Exactly solvable pieces for the SU(3) Heisenberg model on a 1/8-depleted face-centred cubic lattice, J = (3/4, 1)

SU(3) spins, each with three colours, sit on an infinite face-centred cubic lattice with 1/8 of its sites removed. Its 3D cell has seven sites (A, B1 to B6), and B2(0,1,1) is B2 shifted by (0,1,1) cells. Each cell's 36 bonds form two symmetry classes:
class 1, J₁ = 3/4: B1–B2, B1–B2(0,1,1), B1–B3, B1–B3(0,1,0), B1–B4, B1–B4(1,0,0), B1–B6, B1–B6(1,0,1), B2–B3, B2–B3(0,0,−1), B2–B5, B2–B5(1,0,0), B2–B6, B2–B6(1,−1,0), B3–B4, B3–B4(1,−1,0), B3–B5, B3–B5(1,0,1), B4–B5, B4–B5(0,1,1), B4–B6, B4–B6(0,0,1), B5–B6, B5–B6(0,−1,0) (making a connected net)
class 2, J₂ = 1: A–B1(−1,0,0), A–B1(0,−1,0), A–B2(−1,0,0), A–B2(0,0,1), A–B3, A–B3(−1,0,0), A–B4, A–B4(0,−1,0), A–B5, A–B5(0,0,1), A–B6(0,−1,0), A–B6(0,0,1) (making a connected net)
H = Σ J Pᵢⱼ counts each bond once, and Pᵢⱼ swaps two sites' colours. Bound the ground-state energy per site, e.

Decimal bounds are rounded outwards (lower ones down, upper ones up). Gaps and percentages come from the printed numbers.

Let pₖ be the mean of ⟨P⟩ over class k. The classes have 24/7 and 12/7 bonds per site, so e = (18/7)p₁ + (12/7)p₂. An operator inequality on a small piece, averaged over its symmetry copies, constrains p₁ and p₂ in any state. Minimizing e under such constraints gives a lower bound. A piece's sites are numbered as listed. The sum C of all swaps within a set equals Σ (column − row) over the boxes of its Young diagram, which has at most three rows, and subsets' diagrams combine by the Littlewood–Richardson rule. Diagrams are given by row lengths, in the order of the C terms.

Single bonds allow −1 ≤ p₁, p₂ ≤ 1, so e ≥ −30/7, with the optimum p = (−1, −1).

Stars.
(a) On the ten-arm star {B1, B2, B3, B4, B6, A(1,0,0), A(0,1,0), B3(0,1,0), B4(1,0,0), B2(0,1,1), B6(1,0,1)}, P₁₂+P₁₃+P₁₄+P₁₅+P₁₆+P₁₇+P₁₈+P₁₉+P₁,₁₀+P₁,₁₁ = C(1…11) − C(2…11) has minimum −2, at [5,5,1] [5,5] (C = 13, 15), [6,4,1] [6,4] (C = 15, 17), [7,3,1] [7,3] (C = 19, 21) and others, and next −1. Its bonds 1–2, 1–3, 1–4, 1–5, 1–8, 1–9, 1–10, 1–11 (class 1) and 1–6, 1–7 (class 2) give 8p₁ + 2p₂ ≥ −2, which the last optimum's −10 violates.
(b) On the twelve-arm star {A, B3, B4, B5, B1(−1,0,0), B1(0,−1,0), B2(−1,0,0), B2(0,0,1), B3(−1,0,0), B4(0,−1,0), B5(0,0,1), B6(0,−1,0), B6(0,0,1)}, P₁₂+P₁₃+P₁₄+P₁₅+P₁₆+P₁₇+P₁₈+P₁₉+P₁,₁₀+P₁,₁₁+P₁,₁₂+P₁,₁₃ = C(1…13) − C(2…13) has minimum −2, at [6,6,1] [6,6] (C = 22, 24), [7,5,1] [7,5] (C = 24, 26), [8,4,1] [8,4] (C = 28, 30) and others, and next −1. Its twelve bonds of class 2 give 12p₂ ≥ −2, which the last optimum's −12 violates.
By (a) and (b), e = (9/28)(8p₁ + 2p₂) + (5/56)(12p₂) ≥ −9/14 − 5/28 = −23/28, now at p = (−5/24, −1/6).

Simplices.
(c) On the tetrahedron {B1, B2, B3, A(1,0,0)}, P₁₂+P₁₃+P₁₄+P₂₃+P₂₄+P₃₄ = C(1…4) has minimum −2, at [2,1,1], and next 0, at [2,2]. Its bonds 1–2, 1–3, 2–3 (class 1) and 1–4, 2–4, 3–4 (class 2) give 3p₁ + 3p₂ ≥ −2, which the last optimum's −9/8 satisfies.
They gain nothing, as p = (−5/24, −1/6) still satisfies all 3 inequalities kept for these pieces. The others are p₁ + 2p₂ ≥ −3, from equal weights on the triangle {A, B4, B1(−1,0,0)}; and 3p₁ ≥ −3, from equal weights on the triangle {B1, B2, B3}.

Complete multipartite pieces.
(d) On the square {B1, B2, B3, B6} (opposite corners first), P₁₃+P₁₄+P₂₃+P₂₄ = C(1…4) − C(3,4) − C(1,2) has minimum −2, at [2,1,1] [2] [1,1] (C = −2, 1, −1) and [2,2] [2] [2] (C = 0, 1, 1), up to swapping like groups of sites, and next 0, for example at [2,1,1] [1,1] [1,1] (C = −2, −1, −1). Its four bonds of class 1 give 4p₁ ≥ −2, which the last optimum's −5/6 satisfies.
They gain nothing, as p = (−5/24, −1/6) still satisfies all 4 inequalities kept for these pieces. The others aren't listed here.

Pieces with weighted inner bonds gain nothing, as p = (−5/24, −1/6) still satisfies all 56 inequalities kept for these pieces, which aren't listed here.

Trial states give upper bounds.
A group of n sites, antisymmetrized in n colours, has P = −1 inside. Between groups of n and m sites with s colours in common, ⟨P⟩ = s/(nm).
Colour {A, B3(−1,0,0)} with 1,2, {B1, B4(1,0,0)} with 1,3, {B2, B5} with 1,3 and {B6} with 2, and repeat in every cell. Then p₁ = (2 × (−1) + 8 × 0 + 8 × 1/4 + 6 × 1/2)/24 = 1/8 and p₂ = (−1 + 8 × 1/4 + 3 × 1/2)/12 = 5/24, so e ≤ 19/28 < 0.6786.
Colour {A, B2(0,0,1), B6(0,0,1)} with 1,2,3, {B1, A(0,1,0), B2(0,1,1)} with 1,2,3, {B3, B4, B5} with 1,2,3, {B6, B4(0,0,−1), B5(0,1,0)} with 1,2,3 and {B1(0,0,1), B3(0,0,1)} with 1,2, and repeat by (1,0,0), (1,−1,1) and (0,1,1). Then p₁ = (9 × (−1) + 39 × 1/3)/48 = 1/12 and p₂ = (4 × (−1) + 20 × 1/3)/24 = 1/9, so e ≤ 17/42 < 0.4048.
Random colours have e = 10/7, and the second state gains 43/42 on that.

Each row keeps the pieces above it, except in the last column. Gaps run from the exact fractions above to the 17/42 of the second state, relative to that gain.
pieces added | inequalities kept for these pieces (the strongest for each left side) | e ≥ | gap | e ≥ from these and single bonds
single bonds | 4 | −4.2858 | 458% | −4.2858
stars | 7 | −0.8215 | 120% | −0.8215
simplices | 3 | −0.8215 | 120% | −2.0000
complete multipartite pieces | 4 | −0.8215 | 120% | −1.6286
pieces with weighted inner bonds | 56 | −0.8215 | 120% | −1.3470
The last column also rests on:
  4p₁ + 5p₂ ≥ −3, from equal weights on the complete multipartite graph of 1 + 1 + 4 sites {A, B3, B4, B5, B1(0,−1,0), B2(0,0,1)}
  10p₁ + 5p₂ ≥ −5, from weights 2 (1–2, 1–3, 1–4, 1–5, 2–3, 2–4, 2–5) and 1 (4–5) on the 5-site piece {B1, B2, B6, B3, A(1,0,0)}
  10p₁ + 12p₂ ≥ −6, from weights 4 (1–2), 2 (1–3, 1–4, 1–5, 1–6, 2–3, 2–4, 2–5, 2–6) and 1 (3–4, 5–6) on the 6-site piece {A, B3, B4, B5, B1(0,−1,0), B2(0,0,1)}
  for simplices, e = (6/7)p₁ + (4/7)(3p₁ + 3p₂) ≥ −6/7 − 8/7 = −2
  for complete multipartite pieces, e = (3/10)(4p₁) + (12/35)(4p₁ + 5p₂) ≥ −3/5 − 36/35 = −57/35
  for pieces with weighted inner bonds, e = (48/245)(10p₁ + 5p₂) + (3/49)(10p₁ + 12p₂) ≥ −48/49 − 18/49 = −66/49
Of the inequalities kept in all rows together, 61 aren't printed above, as no bound in the table needs them.

So −0.8215 ≤ e ≤ 0.4048. The second state leaves slack 26/9 in (a) and 10/3 in (b). Multiplied by 9/28 and 5/56, that is 76% and 24% of the gap of 103/84. With e ≤ 17/42, single bonds and the lettered inequalities force −0.495 ≤ p₁ ≤ 0.269; −0.167 ≤ p₂ ≤ 0.978.

With unweighted pieces alone, the bound depends on the number of colours as follows:
colours | inequalities that decide | e ≥
2 | p₁ + 2p₂ ≥ 0 (triangle); 3p₁ ≥ 0 (triangle) | 0
3 | 8p₁ + 2p₂ ≥ −2 (ten-arm star); 12p₂ ≥ −2 (twelve-arm star) | −23/28
4 | 8p₁ + 2p₂ ≥ −3 (ten-arm star); 12p₂ ≥ −3 (twelve-arm star) | −69/56
5 | 8p₁ + 2p₂ ≥ −4 (ten-arm star); 12p₂ ≥ −4 (twelve-arm star) | −23/14
6 | 8p₁ + 2p₂ ≥ −5 (ten-arm star); 12p₂ ≥ −5 (twelve-arm star) | −115/56
8 | 8p₁ + 2p₂ ≥ −7 (ten-arm star); 12p₂ ≥ −7 (twelve-arm star) | −23/8